Three bosons in a tilted lattice of five wells, in one dimension

Three bosons (ħ = m = 1) move in the continuum between hard walls at x = ±5, in the potential v(x) = −0.5 cos(πx) + 0.1x. They have the softened dipolar repulsion w(r) = 2/(r² + 0.5625)^(3/2). E is the lowest level, and E′ the second level.

Bounds, including those on w, one-particle levels and Onsager's cost, are rounded outwards (lower ones down, upper ones up). Gaps come from the printed numbers.

The lowest one-particle levels are:
orbital | free wavenumber | energy to first order in v | certified at least
1 | (1/10)π | 0.049 + 0 | −0.130
2 | (1/5)π | 0.197 + 0 | 0.164
3 | (3/10)π | 0.444 + 0 | 0.419
4 | (2/5)π | 0.790 + 0 | 0.692
Dropping w gives E ≥ −3 × 0.130 = −0.390, and w ≥ w(10) ≥ 0.001 for each of three pairs raises that to −0.387.

Onsager: w is positive definite, so the three particles with countercharges 0.4, 0.5 and 0.2 at −3.75, −0.75 and 2.5 have energy ≥ 0, self-terms included. In place of their repulsion, v gains 0.4w(|x + 3.75|) + 0.5w(|x + 0.75|) + 0.2w(|x − 2.5|), at a cost of ½(3 + 0.4² + 0.5² + 0.2²)w(0) + 0.2w(3) + 0.1w(3.25) + 0.08w(6.25) ≤ 8.198. The new levels give E ≥ 3 × 0.685 − 8.198 = −6.143, worse than dropping w.

A preliminary trial state gives E ≤ 0.83. Bazley's inequality w ≥ P[P(w + c)⁻¹P]⁻¹P − c holds for any projection P and shift c > 0. If P keeps the orbital products with energy under the cutoff 0.83 + 3c, all others stay at or above 0.83, and a finite matrix gives the bound. Projected singly, the pairs in the orbitals (1,1,1), even or odd under exchange, would trade means for harmonic means:
pair | number | ⟨w⟩ | 1/⟨1/(w + 0.2)⟩ − 0.2
(1,1) even | 3 | 1.495 | 0.478
First order is about −0.390 + 3 × 1.495 ≈ 4.095. The cutoff 1.43 keeps 19 states and gives 0.772. The best trial state's main configurations in the first eight orbitals have these uncertified weights.
orbitals | energy | in that matrix's lowest state | in the best trial state
(1,1,3) | −2 × 0.130 + 0.419 = 0.159 | 0.3566 | 0.3010
(1,1,2) | −2 × 0.130 + 0.164 = −0.096 | 0.2371 | 0.1873
(2,2,2) | 3 × 0.164 = 0.492 | 0.0828 | 0.0931
(1,1,4) | −2 × 0.130 + 0.692 = 0.432 | 0.0598 | 0.0592
(2,2,4) | 2 × 0.164 + 0.692 = 1.020 | 0.0448 | 0.0552
(1,2,3) | −0.130 + 0.164 + 0.419 = 0.453 | 0.0365 | 0.0456
(1,4,4) | −0.130 + 2 × 0.692 = 1.254 | 0.0282 | 0.0438
all others | – | 0.1542 | 0.2148

Rayleigh–Ritz gives upper bounds, and gaps are relative to w's effect, 1.21.
c | cutoff | states | lower | upper | gap | time
0.2 | 1.43 | 19 | 0.77 | 0.90 | 11% | 30 ms
0.7 | 2.93 | 48 | 0.814 | 0.827 | 1.1% | 30 ms
2 | 6.83 | 155 | 0.82111 | 0.82147 | 0.030% | 40 ms
5 | 15.83 | 528 | 0.821335 | 0.821346 | 0.00091% | 0.13 s
At the fixed cutoff 6.83, c = 0.1 gives 0.82002, c = 1 gives 0.82092, c = 2 gives 0.82111 and c = 2.2 gives only the omitted states' 6.83 − 3 × 2.2 = 0.23. Altogether 0.821335 ≤ E ≤ 0.821346.

The same method encloses the other states.
state | bound without w | main orbitals and weight | lower | upper | minus E
second level | −0.096 | (1,2,2), 21% | 1.1759829 | 1.1759852 | [0.3546369, 0.3546502]
third level | 0.159 | (1,2,3), 19% | 1.4485200 | 1.4485226 | [0.6271740, 0.6271876]

Other repulsions give:
w | E | E′ − E
0.2/(r² + 0.5625)^(3/2) | [−0.02506, −0.02490] | [0.24583, 0.24615]
0.5/(r² + 0.5625)^(3/2) | [0.28834, 0.28864] | [0.24805, 0.24865]
1/(r² + 0.5625)^(3/2) | [0.56019, 0.56039] | [0.27954, 0.27999]
3/(r² + 0.5625)^(3/2) | [0.97887, 0.97891] | [0.39809, 0.39818]